The saturation field of the spin-(3/2, ½) Ising–Heisenberg two-leg ladder with single-ion anisotropy

Each cell n ∈ ℤ has spins aₙ and bₙ of lengths 3/2 and ½ (ħ = 1), and

H = H₀ − h Sᶻ_total, with H₀ = Σₙ [aᶻₙaᶻₙ₊₁ + bᶻₙbᶻₙ₊₁ + 0.5 aₙ·bₙ + 2 (aᶻₙ)²].

Bracket h_sat, the least h at which the polarized state is a ground state.

Bounds are rounded outwards (lower ones down, upper ones up), but values after ≈ are rounded to the nearest.

The polarized state has ⟨H₀⟩ = 9/4 + 1/4 + 0.5 × 3/4 + 2 × 9/4 = 7.375 per cell. A magnon (one spin lowered by a step) of momentum k costs an eigenvalue of h + T, where the Hermitian matrix T has

T_aa = −7.25, T_bb = −1.75, T_ab = 0.25√3.

At every k, det(h + T) = h² − 9h + 12.5. The largest root in h is the same at every k (a flat band). Below it a magnon lowers the energy, so h_sat ≥ h₁ = (9 + √31)/2 ≈ 7.28388.

For each spin let ν = s − Sᶻ and β = S⁺/√(2s). Then, summing the quadratic form over sites, H = const + β†(h + T)β + V, with

V = Σₙ [ν(aₙ)ν(aₙ₊₁) + ν(bₙ)ν(bₙ₊₁) + 0.5 ν(aₙ)ν(bₙ) + (h − 1.25) ν(aₙ)(ν(aₙ) − 1)/3].

Every part is nonnegative at h₁, so h_sat = h₁ exactly.

For comparison, H is the sum of the translates of

K = aᶻ₁aᶻ₂ + bᶻ₁bᶻ₂ + (1/4) (a₁·b₁ + a₂·b₂) + (aᶻ₁)² + (aᶻ₂)² − h[(1/2) (aᶻ₁ + aᶻ₂ + bᶻ₁ + bᶻ₂)],

whose polarized state lies below all its states with 1, 2, 3 and 4 magnons beyond h ≈ 7.283882, 6.303, 4.773 and 3.854 respectively (no larger number needs more than the highest of these), so h_sat ≤ 7.28389.

With coupling g on (aᶻₙ)², and 2, 3 and 4 magnons kept within spans of only 32, 16 and 10 sites, which can understate or hide their binding:

g | h₁ | reached at | from 2 to 4 magnons | best upper bound on a₁…b₃
−2 | (1 + √7)/2 ≈ 1.8229 | every k | 3.2595 (N = 3) | 3.2596
0.5 | (6 + √7)/2 ≈ 4.3229 | every k | not needed | 4.3229
1 | (7 + √13)/2 ≈ 5.3028 | every k | not needed | 5.3028
3 | (11 + √57)/2 ≈ 9.2749 | every k | not needed | 9.2750
4 | (13 + √91)/2 ≈ 11.2697 | every k | not needed | 11.2697
6 | (17 + √183)/2 ≈ 15.2639 | every k | not needed | 15.2639